Testing the harmonic approximation for a particle on the 3-sphere

(a) A particle on the unit 3-sphere has H = −∇² + V with V = cos θ (ħ²/2m = 1), where θ is the angle from a pole. E₀ is its lowest energy. Let C be the estimate of E₀ from the harmonic approximation at the minimum of V. Prove or refute the claim E₀ ≥ C.
(b) As in (a), with V = 4 cos θ.
(c) As in (a), with V = 6 cos θ.

Bounds are rounded outwards (lower ones down, upper ones up), and in the proof C is rounded towards E₀. Gaps and percentages come from the rounded numbers as printed.

(a) The ground state has no node, so work among functions of θ alone. Here ∇²ψ = ψ″ + 2ψ′ cot θ, with weight sin²θ. With c = cos θ ∈ [−1, 1], V = c.

V is least at θ = π, where V ≈ −1 + (1/2)(π − θ)², a 3-dimensional oscillator. So C = −1 + 3√(1/2) = 3√2/2 − 1 > 1.121.

Take ψ = 1 − c/3, so that ψ′ = (1/3) sin θ. Averaging over the normalized measure, ⟨cⁿ⁺²⟩/⟨cⁿ⟩ = (n + 1)/(n + 4) and odd moments vanish, so ⟨c²⟩ = 1/4. Then
  norm = ⟨c²/9 − 2c/3 + 1⟩ = 1/36 + 1 = 37/36
  kinetic = ⟨−c²/9 + 1/9⟩ = −1/36 + 1/9 = 1/12
  potential = ⟨c³/9 − 2c²/3 + c⟩ = −1/6
and E₀ ≤ (1/12 − 1/6)/(37/36) = −3/37 < −0.081. That is less than C, so the claim is false.

A valid lower bound. For real W(θ), integrating ‖ψ′ + Wψ‖² by parts gives H = A†A + U, with A = d/dθ + W and U = V + div W − W², where div W = W′ + 2W cot θ. As A†A ≥ 0, E₀ ≥ inf U, and a number lies under U if the difference can be written with no negative term. With W = a sin θ, U = a²c² + (3a + 1)c − a², and inf U is largest near a = −0.319. For W = −(1/3) sin θ,
  div W = −c and W² = 1/9 − c²/9
  U = c²/9 − 1/9
  U + 1/9 = c²/9 ≥ 0
so E₀ ≥ −1/9 > −0.112.

So −0.112 ≤ E₀ ≤ −0.081, a gap of 3.4% of the zero-point energy (0.918). Numerically (uncertified) E₀ ≈ −0.0819. On the same scale the lower bound misses it by 3.3%, and the upper by 0.098%. C ≈ 1.1213 lies above the numerical E₀ by 131% of that scale.

(b) With c = cos θ ∈ [−1, 1], V = 4c.

V is least at θ = π, where V ≈ −4 + 2(π − θ)², a 3-dimensional oscillator. So C = −4 + 3√2 > 0.242.

Take ψ = 1 − c, so that ψ′ = sin θ. Averaging over the normalized measure, ⟨cⁿ⁺²⟩/⟨cⁿ⟩ = (n + 1)/(n + 4) and odd moments vanish, so ⟨c²⟩ = 1/4. Then
  norm = ⟨c² − 2c + 1⟩ = 1/4 + 1 = 5/4
  kinetic = ⟨−c² + 1⟩ = −1/4 + 1 = 3/4
  potential = ⟨4c³ − 8c² + 4c⟩ = −2
and E₀ ≤ (3/4 − 2)/(5/4) = −1. That is less than C, so the claim is false.

A valid lower bound. With W = (bc + a) sin θ, U = b²c⁴ + 2abc³ + (a² − b² + 4b)c² + (−2ab + 3a + 4)c − a² − b, and inf U is largest near a = −1.13 and b = −0.176. For W = (−4c/25 − 28/25) sin θ,
  div W = −16c²/25 − 84c/25 + 4/25 and W² = −16c⁴/625 − 224c³/625 − 768c²/625 + 224c/625 + 784/625
  U = 16c⁴/625 + 224c³/625 + 368c²/625 + 176c/625 − 684/625
  U + 142/125 = (c + 1/3)²[(c + 1)(16c/625 + 592/1875) + 16/1125] + (32/1125)(c + 5/12)² ≥ 0
so E₀ ≥ −142/125 = −1.136.

So −1.136 ≤ E₀ ≤ −1.000, a gap of 4.7% of the zero-point energy (2.90). Numerically (uncertified) E₀ ≈ −1.0973. On the same scale the lower bound misses it by 1.3%, and the upper by 3.4%. C ≈ 0.2426 lies above the numerical E₀ by 46% of that scale.

(c) With c = cos θ ∈ [−1, 1], V = 6c.

V is least at θ = π, where V ≈ −6 + 3(π − θ)², a 3-dimensional oscillator. So C = −6 + 3√3 > −0.81.

Take ψ = 1 − c, so that ψ′ = sin θ. Averaging over the normalized measure, ⟨cⁿ⁺²⟩/⟨cⁿ⟩ = (n + 1)/(n + 4) and odd moments vanish, so ⟨c²⟩ = 1/4. Then
  norm = ⟨c² − 2c + 1⟩ = 1/4 + 1 = 5/4
  kinetic = ⟨−c² + 1⟩ = −1/4 + 1 = 3/4
  potential = ⟨6c³ − 12c² + 6c⟩ = −3
and E₀ ≤ (3/4 − 3)/(5/4) = −9/5 = −1.8. That is less than C, so the claim is false.

A valid lower bound. With W = (bc + a) sin θ, U = b²c⁴ + 2abc³ + (a² − b² + 4b)c² + (−2ab + 3a + 6)c − a² − b, and inf U is largest near a = −1.53 and b = −0.260. For W = (−c/4 − 61/40) sin θ,
  div W = −c² − 183c/40 + 1/4 and W² = −c⁴/16 − 61c³/80 − 3621c²/1600 + 61c/80 + 3721/1600
  U = c⁴/16 + 61c³/80 + 2021c²/1600 + 53c/80 − 3321/1600
  U + 35/16 = (c + 2/5)²[(c + 1)(c/16 + 13/20) + 53/1600] + (c/500 + 103/40000) ≥ 0
so E₀ ≥ −35/16 > −2.19.

So −2.19 ≤ E₀ ≤ −1.80, a gap of 10% of the zero-point energy (3.86). Numerically (uncertified) E₀ ≈ −2.141. On the same scale the lower bound misses it by 1.3%, and the upper by 8.8%. C ≈ −0.804 lies above the numerical E₀ by 35% of that scale.